# Finding the square that refutes an approximate density matrix: 6 electrons in 4 orbitals of dinitrogen tetroxide with its O1–N2–N4–O5 dihedral at 60°

Dinitrogen tetroxide (N₂O₄, SMILES O=[N+]([O-])[N+](=O)[O-], with its heavy atoms numbered from the left), turned about its N2–N4 bond so that the dihedral O1–N2–N4–O5 is 60° (from 180°). Bond lengths in Å: O1–N2, N2–O3 1.18. We keep 6 electrons in 4 delocalized RHF/6-31G orbitals, named by their main parts, and freeze the other 40. Filled in the mean field: 1 = π(O1–N2) + π(N2–O3), 2 = p(O3), 3 = π(O1–N2) − π(N2–O3). Empty: 4 = π*(O1–N2–O3).

H = Σ h_pq E_pq + ½ Σ (pq|rs) (E_pq E_rs − δ_qr E_ps), where E_pq = a†_p↑ a_q↑ + a†_p↓ a_q↓. It is defined by these rounded integrals, in units of 10 millihartree, with h_pq = h_qp and (pq|rs) = (qp|rs) = (rs|pq). Any others are zero.
h11 = −292, h22 = −312, h33 = −269, h44 = −251, h13 = 30, h34 = 32
(11|11) = 51, (11|22) = 42, (11|33) = 44, (11|44) = 52, (22|22) = 74, (22|33) = 46, (22|44) = 45, (33|33) = 51, (33|44) = 47, (44|44) = 55
(12|12) = 1, (13|13) = 14, (14|14) = 14, (23|23) = 2, (24|24) = 1, (34|34) = 16
(11|14) = −7, (22|13) = −16, (22|14) = 4, (22|34) = −17, (33|14) = 7, (44|14) = −6
(12|23) = −1, (12|24) = 1, (13|34) = 14, (23|24) = −1

Proved bounds are rounded outwards. Means, estimates and other approximate numbers below are rounded one at a time, so a list of them can miss its exact total in the last digit, and one that shows as zero may just be small.

Several common approximations to the lowest energy E of 6 electrons aren't the energy of any state, so they can fall below E. When one does, its one- and two-electron density matrices must give a negative mean to some operator that is really nonnegative. The aim is to find a simple one, a square |A|² = A†A, since the same squares are what a rigorous lower bound would need.

## A trial state

H is small enough to diagonalize numerically, so we use the ground state and its energy to choose a short trial state, allowing up to six configurations and 20 determinants in all. For an upper bound, mix these configurations, where |↑22↓⟩ means a†_1↑ a†_2↑ a†_2↓ a†_3↑ a†_3↓ a†_4↓ acting on the vacuum, and so on:
φ1 = |2220⟩
φ2 = |2202⟩
φ3 = |0222⟩
φ4 = |↑22↓⟩ − |↓22↑⟩
The determinant |2220⟩ has the energy −2·292 − 2·312 − 2·269 + 51 + 74 + 51 + 4·42 + 4·44 + 4·46 − 2·1 − 2·14 − 2·2 = −1076. By the Slater–Condon rules, the lower triangle of ⟨φi|H + 1076|φj⟩ is
φ1: 0
φ2: 16, 70
φ3: 14, 14, 106
φ4: 0, −28, 2, 132
Take ψ = 50 φ1 − 11 φ2 − 5 φ3 − 2 φ4. Then ⟨ψ|H + 1076|ψ⟩ = −12604 and ⟨ψ|ψ⟩ = 2654, so E ≤ −1076 − 12604/2654 ≤ −1080.74.

## Three approximations

For each excited configuration φk, let v be its matrix element with φ1, d its diagonal element in the matrix above, and s = ⟨φk|φk⟩. Second-order (Epstein–Nesbet) perturbation theory gives it the amplitude −v/d and lowers the energy by v²/d. Treating the excitations as independent solves each 2 × 2 problem with φ1 exactly, which lowers the energy by √((d/2s)² + v²/s) − d/2s. The coupled electron pair approximation CEPA(0) keeps the couplings between the excitations, and solves Σ_l K_kl t_l = −v_k, with K the excited configurations' block of the matrix above. Each excitation then lowers the energy by −v t. We confine all three methods to these configurations, which we picked from the single and double excitations of φ1 in the ground state.

| configuration | v | d | s | second order | independent | CEPA(0) t | −v t |
| --- | --- | --- | --- | --- | --- | --- | --- |
| φ2 | 16 | 70 | 1 | 3.66 | 3.48 | −0.227 | 3.63 |
| φ3 | 14 | 106 | 1 | 1.85 | 1.82 | −0.1012 | 1.42 |
| φ4 | 0 | 132 | 2 | 0.00 | 0.00 | −0.047 | 0.00 |

The energies are about −1081.51 from second-order perturbation theory, −1081.30 from independent excitations and −1081.05 from CEPA(0). Diagonalizing gives E ≈ −1080.80 (computed, not proved), so all three are too low. Consider independent excitations.

## Its density matrices

For u = φ1 + t φk, and E₁ the energy of φ1, ⟨u|H − E₁|u⟩ is 2tv + t²d. Dividing by ⟨u|u⟩ and minimizing solves the 2 × 2 problem. So the method's energy is Σ w ⟨u|H|u⟩ for these unnormalized vectors u and weights w, with the amplitudes rounded:
u1 = φ1 − 0.218 φ2, with w = 1/1.047524
u2 = φ1 − 0.13 φ3, with w = 1/1.0169
u3 = φ1, with w = −1
The last weight makes Σ w ⟨u|u⟩ = 1. With these rounded amplitudes, taking the means of all one- and two-electron operators by the same rule gives the energy −1081.30 and the occupations (1.967, 2.000, 1.909, 0.124), after rounding. Only φ1 has a negative weight. So a square can be negative only if it is smaller on the other vectors, taken together, than on φ1, for their lengths.

## The search

Let P_pp = a_p↓ a_p↑ and P_pq = a_q↓ a_p↑ + a_p↓ a_q↑ remove singlet pairs, let R_pq = (√2 a_q↑ a_p↑, a_q↓ a_p↑ + a_q↑ a_p↓, √2 a_q↓ a_p↓) remove a triplet pair, and let S_pq = ½ a_p† σ a_q, with σ the Pauli matrices. Write P12 for P_pq with p = 1 and q = 2, and so on, and sum a vector's square over its components. Squares of the P and R make up the D condition, those of their adjoints the Q condition, and those of the E and S the G condition. In each of the six types P, R, P†, R†, E and S, start from an operator A that annihilates φ1, and an operator B that takes φ1, or another configuration, to the same place as A takes an excited configuration. The mean of |A + cB|² is least at c = −⟨A†B⟩/⟨B†B⟩, where it is ⟨A†A⟩ − ⟨A†B⟩²/⟨B†B⟩. To find such pairs, compute these means for every A that annihilates φ1 and every B of its type that doesn't, apart from the E_pp and S_pp.

The table has all eight pairs with |⟨A†B⟩| > 0.02 and ⟨B†B⟩ > 0.1.

| A | B | ⟨A†A⟩ | ⟨A†B⟩ | ⟨B†B⟩ | least mean |
| --- | --- | --- | --- | --- | --- |
| P44 | P11 | 0.0620 | −0.1278 | 0.9834 | 0.0454 |
| P44 | P33 | 0.0620 | −0.2081 | 0.9546 | 0.0166 |
| P11† | P44† | 0.0166 | −0.1278 | 0.9380 | −0.0008 |
| P33† | P44† | 0.0454 | −0.2081 | 0.9380 | −0.0008 |
| E14 | E41 | 0.03324 | −0.25568 | 1.87603 | −0.0016 |
| E34 | E43 | 0.0907 | −0.4162 | 1.8760 | −0.0016 |
| S14 | S41 | 0.0249 | 0.1918 | 1.4070 | −0.0012 |
| S34 | S43 | 0.0681 | 0.3122 | 1.4070 | −0.0012 |

An operator can take part in several excitations, and then it needs a partner for each. So in each type, take up to ten operators from the leading pairs, and try every set of two to four of them that has an A and a B and is connected by means above 0.02 in size. The best set is the one whose matrix of means ⟨X†Y⟩ has the lowest eigenvalue, after a penalty for each extra operator. Of the ten sets tried, here is the best in each type, unless it has only two operators, with the lower triangle of its matrix of means.

For removing a singlet pair:
P44: 0.0620
P11: −0.1278, 0.9834
P33: −0.2081, 0.0000, 0.9546
Before rounding, its lowest eigenvalue is about 0.0000.

For adding a singlet pair:
P11†: 0.0166
P33†: 0.0000, 0.0454
P44†: −0.1278, −0.2081, 0.9380
Before rounding, its lowest eigenvalue is about −0.0275.

## A negative square

Among the best sets of each type, the most negative eigenvalue is about −0.0275, and comes from adding a singlet pair. Rounding its eigenvector gives the square
|P11† + 0.99 P33† + 0.34 P44†|²
Its matrix elements ⟨u|·|u⟩ in u1, u2 and u3 are about 0.01542, 0.04410 and 0.11560. With their weights these add up to about −0.05751, and exact arithmetic confirms that the sum is negative. In ψ, which is a real state, the same square has the mean 0.00046.

## Result

So it is proved that no state, pure or mixed, has these density matrices: they break the Q condition. The lowest eigenvalues of the whole D, Q and G matrices, in these operators, are about 0.0000, −0.0275 and −0.0016. Imposing all three conditions and minimizing gives a lower bound of about −1080.80 (computed, not proved), which rules out the approximate energy too, by 0.50.

# The same method for 6 electrons in 4 orbitals of formaldehyde oxide with its C–O2 bond stretched to 1.45 Å

Formaldehyde oxide (CH₂O₂, SMILES C=[O+][O-], with its heavy atoms numbered from the left), with its C–O2 bond stretched from 1.25 to 1.45 Å. It lies in the xy plane. Bond lengths in Å: O2–O3 1.29. We keep 6 electrons in 4 localized RHF/cc-pVDZ orbitals, and freeze the other 18. Filled in the mean field: 1 = πz(C–O2), 2 = p(O3), 3 = pz(C) − pz(O3). Empty: 4 = πz*(C–O2–O3).

H = Σ h_pq E_pq + ½ Σ (pq|rs) (E_pq E_rs − δ_qr E_ps), where E_pq = a†_p↑ a_q↑ + a†_p↓ a_q↓. It is defined by these rounded integrals, in millihartree, with h_pq = h_qp and (pq|rs) = (qp|rs) = (rs|pq). Any others are zero.
h11 = −2435, h22 = −3099, h33 = −2937, h44 = −2008, h13 = 291, h14 = 333, h34 = 408
(11|11) = 577, (11|22) = 318, (11|33) = 334, (11|44) = 471, (22|22) = 771, (22|33) = 633, (22|44) = 328, (33|33) = 641, (33|44) = 354, (44|44) = 479
(12|12) = 1, (13|13) = 23, (14|14) = 143, (23|23) = 33, (24|24) = 6, (34|34) = 96
(11|13) = −26, (11|14) = −122, (11|34) = 45, (22|13) = −50, (22|14) = −52, (22|34) = −157, (33|13) = −45, (33|14) = −40, (33|34) = −148, (44|13) = 8, (44|14) = −9, (44|34) = 46
(12|23) = −2, (12|24) = 1, (13|14) = 48, (13|34) = 27, (14|34) = 28, (23|24) = −13

Several common approximations to the lowest energy E of 6 electrons aren't the energy of any state, so they can fall below E.

## A trial state

H is small enough to diagonalize numerically, so we use the ground state and its energy to choose a short trial state, allowing up to six configurations and 20 determinants in all. For an upper bound, mix these configurations, where |↑2↓2⟩ means a†_1↑ a†_2↑ a†_2↓ a†_3↓ a†_4↑ a†_4↓ acting on the vacuum, and so on:
φ1 = |2220⟩
φ2 = |0222⟩
φ3 = |↑2↓2⟩ − |↓2↑2⟩
φ4 = |2202⟩
φ5 = |22↑↓⟩ − |22↓↑⟩
φ6 = |↑22↓⟩ − |↓22↑⟩
The determinant |2220⟩ has the energy −2·2435 − 2·3099 − 2·2937 + 577 + 771 + 641 + 4·318 + 4·334 + 4·633 − 2·1 − 2·23 − 2·33 = −9927. By the Slater–Condon rules, the lower triangle of ⟨φi|H + 9927|φj⟩ is
φ1: 0
φ2: 143, 720
φ3: −56, 272, 1054
φ4: 96, 23, 310, 838
φ5: 2, −96, −6, 390, 618
φ6: −2, 224, 92, −54, −148, 892
Take ψ = 100 φ1 − 23 φ2 + 15 φ3 − 18 φ4 + 7 φ5 + 4 φ6. Then ⟨ψ|H + 9927|ψ⟩ = −671456 and ⟨ψ|ψ⟩ = 11433, so E ≤ −9927 − 671456/11433 ≤ −9985.7.

## Three approximations

| configuration | v | d | s | second order | independent | CEPA(0) t | −v t |
| --- | --- | --- | --- | --- | --- | --- | --- |
| φ2 | 143 | 720 | 1 | 28.40 | 27.36 | −0.2624 | 37.52 |
| φ3 | −56 | 1054 | 2 | 2.98 | 2.96 | 0.18243 | 10.22 |
| φ4 | 96 | 838 | 1 | 11.00 | 10.86 | −0.2233 | 21.44 |
| φ5 | 2 | 618 | 2 | 0.01 | 0.01 | 0.112 | −0.22 |
| φ6 | −2 | 892 | 2 | 0.00 | 0.00 | 0.054 | 0.11 |

The energies are about −9969.4 from second-order perturbation theory, −9968.2 from independent excitations and −9996.1 from CEPA(0). Diagonalizing gives E ≈ −9985.8 (computed, not proved), so one of them is too low. Consider CEPA(0).

## Its density matrices

The linear equations make ⟨u|H − E₁|u⟩ stationary, for u = φ1 + Σ t φ and E₁ the energy of φ1, and its value is then Σ v t. So the method's energy is Σ w ⟨u|H|u⟩ for these unnormalized vectors u and weights w, with the amplitudes rounded:
u1 = φ1 − 0.262 φ2 + 0.182 φ3 − 0.223 φ4 + 0.112 φ5 + 0.054 φ6, with w = 1
u2 = φ1, with w = −0.215541
With these rounded amplitudes, taking the means of all one- and two-electron operators by the same rule gives the energy −9996.1 and the occupations (1.791, 2.000, 1.809, 0.400), after rounding. Only φ1 has a negative weight. So a square can be negative only if it is smaller on u1 than on φ1, for their lengths.

## The search

Of the 38 pairs with |⟨A†B⟩| > 0.02 and ⟨B†B⟩ > 0.1, the table has the eight with the largest ⟨A†B⟩²/⟨B†B⟩, taking at most two of each type.

| A | B | ⟨A†A⟩ | ⟨A†B⟩ | ⟨B†B⟩ | least mean |
| --- | --- | --- | --- | --- | --- |
| P44 | P11 | 0.1846 | −0.2620 | 0.8593 | 0.1047 |
| P44 | P13 | 0.1846 | −0.3640 | 1.7323 | 0.1081 |
| P11† | P44† | 0.0686 | −0.2620 | 0.7845 | −0.0189 |
| P13† | P44† | 0.1325 | −0.3640 | 0.7845 | −0.0364 |
| E14 | E41 | 0.2152 | −0.5240 | 1.6057 | 0.0442 |
| E34 | E43 | 0.2159 | −0.4460 | 1.6249 | 0.0935 |
| S14 | S41 | 0.1527 | 0.3930 | 1.1955 | 0.0235 |
| S34 | S43 | 0.12428 | 0.33450 | 1.18106 | 0.0295 |

Of the 153 sets tried, here is the best in each type, unless it has only two operators, with the lower triangle of its matrix of means.

For removing a singlet pair:
P44: 0.1846
P11: −0.2620, 0.8593
P33: −0.2230, 0.0584, 0.8589
P13: −0.3640, −0.0933, −0.1075, 1.7323
Before rounding, its lowest eigenvalue is about −0.0377.

For removing a triplet pair:
R14: 0.5724
R34: −0.5659, 0.6281
R13: 0.4632, −0.1168, 4.7995
Before rounding, its lowest eigenvalue is about 0.0196.

For adding a singlet pair:
P11†: 0.0686
P13†: 0.0954, 0.1325
P44†: −0.2620, −0.3640, 0.7845
Before rounding, its lowest eigenvalue is about −0.0422.

For moving an electron:
E14: 0.2152
E41: −0.5240, 1.6057
E43: −0.3640, 0.0121, 1.6249
Before rounding, its lowest eigenvalue is about −0.0309.

For moving an electron with a spin matrix:
S14: 0.1527
S34: 0.1324, 0.1243
S41: 0.3930, 0.2730, 1.1955
S43: 0.2730, 0.3345, −0.0091, 1.1811
Before rounding, its lowest eigenvalue is about −0.0576.

## A negative square

Among the best sets of each type, the most negative eigenvalue is about −0.0576, and comes from moving an electron with a spin matrix. Rounding its eigenvector gives the square
|S14 + 0.91 S34 − 0.51 S41 − 0.47 S43|²
Its matrix elements ⟨u|·|u⟩ in u1 and u2 are about 0.022546 and 0.721500. With their weights these add up to about −0.13297, and exact arithmetic confirms that the sum is negative. In ψ, which is a real state, the same square has the mean 0.05940.

## Result

So it is proved that no state, pure or mixed, has these density matrices: they break the G condition. The lowest eigenvalues of the whole D, Q and G matrices, in these operators, are about −0.0472, −0.0583 and −0.0884. Imposing all three conditions and minimizing gives a lower bound of about −9985.8 (computed, not proved), which rules out the approximate energy too, by 10.3.

# The same method for one S–S σ bond and four lone pairs of disulfur monoxide with its S2–S3 bond stretched to 2.65 Å

Disulfur monoxide (OS₂, SMILES O=S=S, with its heavy atoms numbered from the left), with its S2–S3 bond stretched from 1.91 to 2.65 Å. It lies in the xy plane. We keep 10 electrons in 6 localized RHF/6-31G* orbitals, and freeze the other 30. Filled in the mean field: 1 = s(S3), 2 = sp(S2), 3 = σ(S2–S3), 4 = p(S3), 5 = pz(S3). Empty: 6 = σ*(S2–S3). Only the repulsion integrals that round to at least 10 millihartree in size are kept, and the mean field of the others is included in h.

H = Σ h_pq E_pq + ½ Σ (pq|rs) (E_pq E_rs − δ_qr E_ps), where E_pq = a†_p↑ a_q↑ + a†_p↓ a_q↓. It is defined by these rounded integrals, in millihartree, with h_pq = h_qp and (pq|rs) = (qp|rs) = (rs|pq). Any others are zero.
h11 = −3902, h22 = −3289, h33 = −3380, h44 = −3316, h55 = −3299, h66 = −3298, h12 = −10, h13 = −102, h16 = 175, h23 = −297, h24 = −10, h26 = −146, h34 = −1, h36 = 177
(11|11) = 525, (11|22) = 180, (11|33) = 266, (11|44) = 468, (11|55) = 459, (11|66) = 435, (22|22) = 600, (22|33) = 412, (22|44) = 181, (22|55) = 185, (22|66) = 244, (33|33) = 491, (33|44) = 256, (33|55) = 259, (33|66) = 322, (44|44) = 460, (44|55) = 402, (44|66) = 383, (55|55) = 444, (55|66) = 379, (66|66) = 413
(13|13) = 15, (14|14) = 102, (15|15) = 98, (16|16) = 87, (23|23) = 52, (26|26) = 16, (36|36) = 72, (45|45) = 25, (46|46) = 22, (56|56) = 22
(11|23) = 19, (11|26) = 21, (11|36) = −91, (22|16) = −35, (22|23) = −21, (22|26) = −18, (22|36) = 100, (33|13) = 15, (33|16) = −53, (33|23) = 54, (33|26) = 24, (33|36) = 73, (44|23) = 19, (44|26) = 19, (44|36) = −73, (55|23) = 19, (55|26) = 19, (55|36) = −69, (66|16) = −11, (66|23) = 24, (66|26) = 20, (66|36) = −53
(13|16) = −34, (23|26) = 28, (34|46) = −10

Several common approximations to the lowest energy E of 10 electrons aren't the energy of any state, so they can fall below E.

## A trial state

H is small enough to diagonalize numerically, so we use the ground state and its energy to choose a short trial state, allowing up to six configurations and 20 determinants in all. For an upper bound, mix these configurations, where |↑2↓222⟩ means a†_1↑ a†_2↑ a†_2↓ a†_3↓ a†_4↑ a†_4↓ a†_5↑ a†_5↓ a†_6↑ a†_6↓ acting on the vacuum, and so on:
φ1 = |222220⟩
φ2 = |022222⟩
φ3 = |220222⟩
φ4 = |222202⟩
φ5 = |222022⟩
φ6 = |↑2↓222⟩ − |↓2↑222⟩
The determinant |222220⟩ has the energy −2·3902 − 2·3289 − 2·3380 − 2·3316 − 2·3299 + 525 + 600 + 491 + 460 + 444 + 4·180 + 4·266 + 4·468 + 4·459 + 4·412 + 4·181 + 4·185 + 4·256 + 4·259 + 4·402 − 2·15 − 2·102 − 2·98 − 2·52 − 2·25 = −20164. By the Slater–Condon rules, the lower triangle of ⟨φi|H + 20164|φj⟩ is
φ1: 0
φ2: 87, 1082
φ3: 72, 15, 918
φ4: 22, 98, 0, 139
φ5: 22, 102, 0, 25, 141
φ6: 0, −174, −204, 0, 0, 1546
Take ψ = 50 φ1 − 3 φ2 − 4 φ3 − 4 φ4 − 4 φ5 − φ6. Then ⟨ψ|H + 20164|ψ⟩ = −38764 and ⟨ψ|ψ⟩ = 2559, so E ≤ −20164 − 38764/2559 ≤ −20179.1.

## Three approximations

| configuration | v | d | s | second order | independent | CEPA(0) t | −v t |
| --- | --- | --- | --- | --- | --- | --- | --- |
| φ2 | 87 | 1082 | 1 | 7.00 | 6.95 | −0.0648 | 5.64 |
| φ3 | 72 | 918 | 1 | 5.65 | 5.61 | −0.0814 | 5.86 |
| φ4 | 22 | 139 | 1 | 3.48 | 3.40 | −0.096 | 2.11 |
| φ5 | 22 | 141 | 1 | 3.43 | 3.35 | −0.0921 | 2.03 |
| φ6 | 0 | 1546 | 2 | 0.00 | 0.00 | −0.018 | 0.00 |

The energies are about −20183.6 from second-order perturbation theory, −20183.3 from independent excitations and −20179.6 from CEPA(0). Diagonalizing gives E ≈ −20180.0 (computed, not proved), so two of them are too low. Consider independent excitations.

## Its density matrices

For u = φ1 + t φk, and E₁ the energy of φ1, ⟨u|H − E₁|u⟩ is 2tv + t²d. Dividing by ⟨u|u⟩ and minimizing solves the 2 × 2 problem. So the method's energy is Σ w ⟨u|H|u⟩ for these unnormalized vectors u and weights w, with the amplitudes rounded:
u1 = φ1 − 0.08 φ2, with w = 1/1.0064
u2 = φ1 − 0.078 φ3, with w = 1/1.006084
u3 = φ1 − 0.154 φ4, with w = 1/1.023716
u4 = φ1 − 0.152 φ5, with w = 1/1.023104
u5 = φ1, with w = −3
With these rounded amplitudes, taking the means of all one- and two-electron operators by the same rule gives the energy −20183.3 and the occupations (1.987, 2.000, 1.988, 1.955, 1.954, 0.116), after rounding. Only φ1 has a negative weight. So a square can be negative only if it is smaller on the other vectors, taken together, than on φ1, for their lengths.

## The search

Of the 16 pairs with |⟨A†B⟩| > 0.02 and ⟨B†B⟩ > 0.1, the table has the eight with the largest ⟨A†B⟩²/⟨B†B⟩, taking at most two of each type.

| A | B | ⟨A†A⟩ | ⟨A†B⟩ | ⟨B†B⟩ | least mean |
| --- | --- | --- | --- | --- | --- |
| P66 | P44 | 0.0582 | −0.1486 | 0.9774 | 0.0356 |
| P66 | P55 | 0.0582 | −0.1504 | 0.9768 | 0.0350 |
| P44† | P66† | 0.02258 | −0.14857 | 0.94184 | −0.0009 |
| P55† | P66† | 0.02317 | −0.15043 | 0.94184 | −0.0009 |
| E46 | E64 | 0.0452 | −0.2971 | 1.8837 | −0.0017 |
| E56 | E65 | 0.04633 | −0.30086 | 1.88369 | −0.0017 |
| S46 | S64 | 0.0339 | 0.2229 | 1.4128 | −0.0013 |
| S56 | S65 | 0.0347 | 0.2256 | 1.4128 | −0.0013 |

Of the 36 sets tried, here is the best in each type, unless it has only two operators, with the lower triangle of its matrix of means.

For removing a singlet pair:
P66: 0.0582
P11: −0.0795, 0.9936
P44: −0.1486, 0.0000, 0.9774
P55: −0.1504, 0.0000, 0.0000, 0.9768
Before rounding, its lowest eigenvalue is about 0.0057.

For adding a singlet pair:
P11†: 0.0064
P44†: 0.0000, 0.0226
P55†: 0.0000, 0.0000, 0.0232
P66†: −0.0795, −0.1486, −0.1504, 0.9418
Before rounding, its lowest eigenvalue is about −0.0323.

## A negative square

Among the best sets of each type, the most negative eigenvalue is about −0.0323, and comes from adding a singlet pair. Rounding its eigenvector gives the square
|0.76 P11† + P44† + P55† + 0.37 P66†|²
Its matrix elements ⟨u|·|u⟩ in u1, u2, u3, u4 and u5 are about 0.09560, 0.13690, 0.04666, 0.04752 and 0.13690. With their weights these add up to about −0.08761, and exact arithmetic confirms that the sum is negative. In ψ, which is a real state, the same square has the mean 0.02640.

## Result

So it is proved that no state, pure or mixed, has these density matrices: they break the Q condition. The lowest eigenvalues of the whole D, Q and G matrices, in these operators, are about 0.0000, −0.0398 and −0.0017. Imposing all three conditions and minimizing gives a lower bound of about −20180.0 (computed, not proved), which rules out the approximate energy too, by 3.3.